Bounds on ground-state correlations in the spinless t–V model on a two-dimensional net with four-rings and four sites per cell at n = 1/2

Spinless fermions move on an infinite two-dimensional lattice with sites A, B, C and D in each cell. Each cell's bonds, with the far end's cell offset in brackets, are of three types:
  α: A–D, B–D, A–D(1,1), D–B(1,1)
  β: C–D, C–D(1,1)
  γ: A–B(1,0), B–A(0,1)
Coordination numbers are 4 for A and B, 2 for C, and 6 for D.

  H = Σ_bonds [−t T_ij + V q_i q_j],

with T_ij = c†_i c_j + h.c. and q_i = n_i − ½. Here t = 1 and V = 2. There are n = 1/2 fermions per site, or 2 per cell, and e is the ground-state energy per site. What can be proved about ⟨q(A00) q(B10)⟩ and ⟨T(A00,B10)⟩ and about other local means, in any ground state averaged over the translations and point symmetries of H? Sites are named by position, so B10 is site B of cell (1,0).

Bounds and proved ranges are rounded outwards (lower ends down, upper ends up). Percentages and ratios come from the printed numbers.

Averaging also over the particle–hole symmetry changes none of the means bounded here. The state's expectation values (moments) have the given density, and obey four more kinds of constraint. Minimizing and maximizing a mean over all symmetric moments that do so is a semidefinite program, whose dual certifies the range.

Positivity: ⟨O†O⟩ ≥ 0 for every O on one bond, and for all linear combinations of the following. Operators are taken from windows: those of radius 0 to 3, counted in bonds, around the site A00 hold 1, 5, 16 and 32 sites. The largest supplies c_i. That of radius 2 supplies n_i; c†_i c_j; c_i c_j; q_i c_j. Here a pair i, j is a bond. Adjoints are included. Positivity is also imposed for all O on the sites A00 C00 D00 A01 B11 D11. These involve 559 moments and give e ≥ −1.2952.

Energy: a ground state lies below every trial state. Uncorrelated sites, filled at random, have energy 0. A Hartree–Fock state in a doubled cell (densities that differ by up to 0.91 on equivalent sites) gives e ≤ −1.2582. Separate strips holding 7/8 of the bonds, in matrix-product states of bond dimension 20, give e ≤ −1.2246. So the moments' energy is held below −1.2582.

Stationarity: ⟨[H, O]⟩ = 0 for every number-conserving O. A search among O of low degree gave nine independent equations with no new moments, raising the bound to −1.2943.

Stability: the state is a ground state of H − μN for some chemical potential μ, so ⟨O†[H − μN, O]⟩ ≥ 0. This is imposed for linear combinations of one-site operators from the window of radius 2. Particle–hole symmetry allows μ = 0, so they may add or remove particles. For Hermitian O it is the sum rule ⟨[O, [H, O]]⟩ ≥ 0:
  O = q(A00) gives 2⟨T(A00,D00)⟩ + 2⟨T(A00,B10)⟩ ≥ 0.

The table has the proved ranges as constraints are added, and then as some are weakened again.
constraints | ⟨q(A00) q(B10)⟩ | ⟨T(A00,B10)⟩ | seconds
single bonds and energy | −0.250 to 0.250 | −1.000 to 1.000 | <0.1
positivity and energy | −0.234 to −0.147 | 0.157 to 0.498 | 1
+ stationarity | −0.233 to −0.150 | 0.167 to 0.494 | 2
+ stability | −0.233 to −0.150 | 0.167 to 0.494 | 2
no energy ceiling | −0.250 to 0.117 | −0.106 to 0.649 | 2
no energy ceiling and no stability | −0.250 to 0.250 | −0.654 to 0.654 | 0.9
For ⟨q(A00) q(B10)⟩, stationarity narrows the range by 4.6%. With no ceiling it is 4.4 times as wide, and there stability cuts 27% of the range. For ⟨T(A00,B10)⟩, stationarity narrows the range by 4.1%. With no ceiling it is 2.3 times as wide, and there stability cuts 42% of the range.

With all constraints, the proved ranges are these, beside uncertified values.
mean | bonds apart | proved range | best trial state
⟨T(A00,B10)⟩ | 1 | 0.167 to 0.494 | 0.282
⟨T(C00,D00)⟩ | 1 | 0.154 to 0.466 | 0.275
⟨T(A00,D00)⟩ | 1 | 0.113 to 0.282 | 0.188
⟨q(A00) q(B10)⟩ | 1 | −0.233 to −0.150 | −0.207
⟨q(C00) q(D00)⟩ | 1 | −0.226 to −0.146 | −0.208
⟨q(A00) q(D00)⟩ | 1 | −0.217 to −0.121 | −0.188
⟨q(A00) q(B00)⟩ | 2 | 0.056 to 0.226 | 0.187
⟨q(A00) q(C00)⟩ | 2 | 0.100 to 0.223 | 0.197
⟨q(C00) q(C11)⟩ | 2 | 0.031 to 0.239 | 0.208
⟨q(A00) q(B11)⟩ | 2 | 0.057 to 0.226 | 0.187
⟨q(D00) q(D11)⟩ | 2 | 0.072 to 0.206 | 0.171
⟨q(A00) q(A11)⟩ | 2 | 0.077 to 0.226 | 0.187
⟨q(A00) q(D10)⟩ | 2 | 0.079 to 0.215 | 0.180
⟨q(B00) q(D01)⟩ | 2 | 0.081 to 0.216 | 0.179
⟨q(B00) q(C00)⟩ | 2 | 0.098 to 0.224 | 0.198

The energy itself is known to 2.9% of the 1.2582 gained over the uncorrelated sites: −1.2943 ≤ e ≤ −1.2582.